Building the Kantorovich potential of three electrons on 12 sites of a simple cubic lattice

A finite lattice model has three electrons, at most one per site. The sites are A (1,1,0), B (2,1,0), C (3,1,0), D (4,1,0), E (3,0,1), F (2,1,1), G (3,1,1), H (0,0,2), J (1,0,2), K (1,1,2), L (2,1,2), M (3,1,2). The Coulomb pair energy 120/r is rounded to w = 120, 85, 69, 60, 54, 49, 42, 40, 38, 36, 33, 32, 26 at squared distances r² = 1, 2, 3, 4, 5, 6, 8, 9, 10, 11, 13, 14, 21. The mean occupations are ρ = A 0.1, B 0.2, C 0.2, D 0.2, E 0.9, F 0.2, G 0.4, H 0.1, J 0.2, K 0.1, L 0.2, M 0.2. A plan is a mixture of configurations (lists of occupied sites) with these means, and V is the least mean repulsion of any plan. No quantum state with these occupations has less.

The pair energies are
    B   C   D  E   F   G  H   J   K   L   M
A 120  60  40 49  85  54 49  54  60  54  42
B     120  60 69 120  85 40  49  54  60  54
C         120 85  85 120 32  40  42  54  60
D             69  54  85 26  32  33  42  54
E                 85 120 38  54  49  69  85
F                    120 49  69  85 120  85
G                        36  49  54  85 120
H                           120  85  54  38
J                               120  85  54
K                                   120  60
L                                       120

Given any potential u on the sites, call a configuration's repulsion minus its sum of u its net energy. If c is the lowest of the 220 net energies, averaging gives V ≥ c + Σ u_i ρ_i. Start from the Fermi–Amaldi potential, 2/3 of Σ_{j≠i} w_ij ρ_j, rounded: u = A 112, B 140, C 156, D 119, E 110, F 169, G 170, H 89, J 109, K 122, L 143, M 149. The lowest is CKM, with c = 162 − 156 − 122 − 149 = −265, so V ≥ −265 + 396.3 = 131.3.

If every lowest configuration has at most k electrons in a set S, but ρ(S) > k, raising u on S by δ gains δ(ρ(S) − k), until a fuller configuration ties. Each step scans many sets for an S with a large gain. It lists the configurations that are lowest, then one that ties with them soonest and its present net energy.
1. S = E has ρ = 0.9 but gets none from CKM. CEK has 1 there, at 176 − 156 − 110 − 122 = −212, so δ = 53. Now u = (112, 140, 156, 119, 163, 169, 170, 89, 109, 122, 143, 149), c = −265, V ≥ 179.
2. S = ABDEFGJ has ρ = 2.2 but gets at most 1 from CEK, CKM. DEF has 3 there, at 208 − 119 − 163 − 169 = −243, so δ = 22/2 = 11. Now u = (123, 151, 156, 130, 174, 180, 181, 89, 120, 122, 143, 149), c = −276, V ≥ 192.2.
3. S = EG has ρ = 1.3 but gets 1 from CEK, DEF. AEG has 2 there, at 223 − 123 − 174 − 181 = −255, so δ = 21. Now u = (123, 151, 156, 130, 195, 180, 202, 89, 120, 122, 143, 149), c = −297, V ≥ 198.5.
4. S = HLM has ρ = 0.5 but gets none from AEG, CEK, DEF. EFH has 1 there, at 172 − 195 − 180 − 89 = −292, so δ = 5. Now u = (123, 151, 156, 130, 195, 180, 202, 94, 120, 122, 148, 154), c = −297, V ≥ 201.
5. S = CFGLM has ρ = 1.2 but gets 1 from AEG, CEK, DEF, EFH, EGH. CEL has 2 there, at 208 − 156 − 195 − 148 = −291, so δ = 6. Now u = (123, 151, 162, 130, 195, 186, 208, 94, 120, 122, 154, 160), c = −303, V ≥ 202.2.
6. S = BCDGJM has ρ = 1.4 but gets at most 1 from AEG, CEK, CEL, DEF, EFH, EGH. EGJ has 2 there, at 223 − 195 − 208 − 120 = −300, so δ = 3. Now u = (123, 154, 165, 133, 195, 186, 211, 94, 123, 122, 154, 163), c = −306, V ≥ 203.4.
7. S = BM has ρ = 0.4 but gets none from AEG, CEK, CEL, DEF, EGH, EGJ. AEM has 1 there, at 176 − 123 − 195 − 163 = −305, so δ = 1. Now u = (123, 155, 165, 133, 195, 186, 211, 94, 123, 122, 154, 164), c = −306, V ≥ 203.8.
8. S = DGKLM has ρ = 1.1 but gets 1 from AEG, AEM, BEL, BEM, BGJ, CEK, CEL, DEF, EGH, EGJ. EGK has 2 there, at 223 − 195 − 211 − 122 = −305, so δ = 1. Now u = (123, 155, 165, 134, 195, 186, 212, 94, 123, 123, 155, 165), c = −307, V ≥ 203.9.

The lowest configurations can now be mixed into ρ, and such a plan attains the bound:
probability | configuration | repulsion | sum of u
0.2 | CEL | 85 + 54 + 69 = 208 | 515
0.2 | DEF | 69 + 54 + 85 = 208 | 515
0.1 | AEM | 49 + 42 + 85 = 176 | 483
0.1 | BEM | 69 + 54 + 85 = 208 | 515
0.1 | BGJ | 85 + 49 + 49 = 183 | 490
0.1 | EGH | 120 + 38 + 36 = 194 | 501
0.1 | EGJ | 120 + 54 + 49 = 223 | 530
0.1 | EGK | 120 + 49 + 54 = 223 | 530
Hence V = 0.2·208 + 0.2·208 + 0.1·176 + 0.1·208 + 0.1·183 + 0.1·194 + 0.1·223 + 0.1·223 = 203.9, which is 93.28 below the mean field, Σ_{i<j} w_ij ρ_i ρ_j = 297.18. Relative to that 93.28, the gap was 78% initially, 13% after step 2, 3.1% after step 4, 0.54% after step 6 and 0.11% after step 7.

Other starting points would have given:
trial potential | u, rounded | lowest | V ≥ | gap
zero | 0, 0, 0, 0, 0, 0, 0, 0, 0, 0, 0, 0 | ADH | 115 | 95%
the Hartree potential Σ_{j≠i} w_ij ρ_j | 168, 210, 234, 178, 165, 253, 255, 134, 163, 183, 215, 224 | CFM | 113.4 | 97%
the potential of ρ less the one unit of charge nearest the site (its own first) | 98, 125, 138, 107, 153, 157, 183, 72, 98, 98, 130, 135 | BGJ | 192.7 | 12%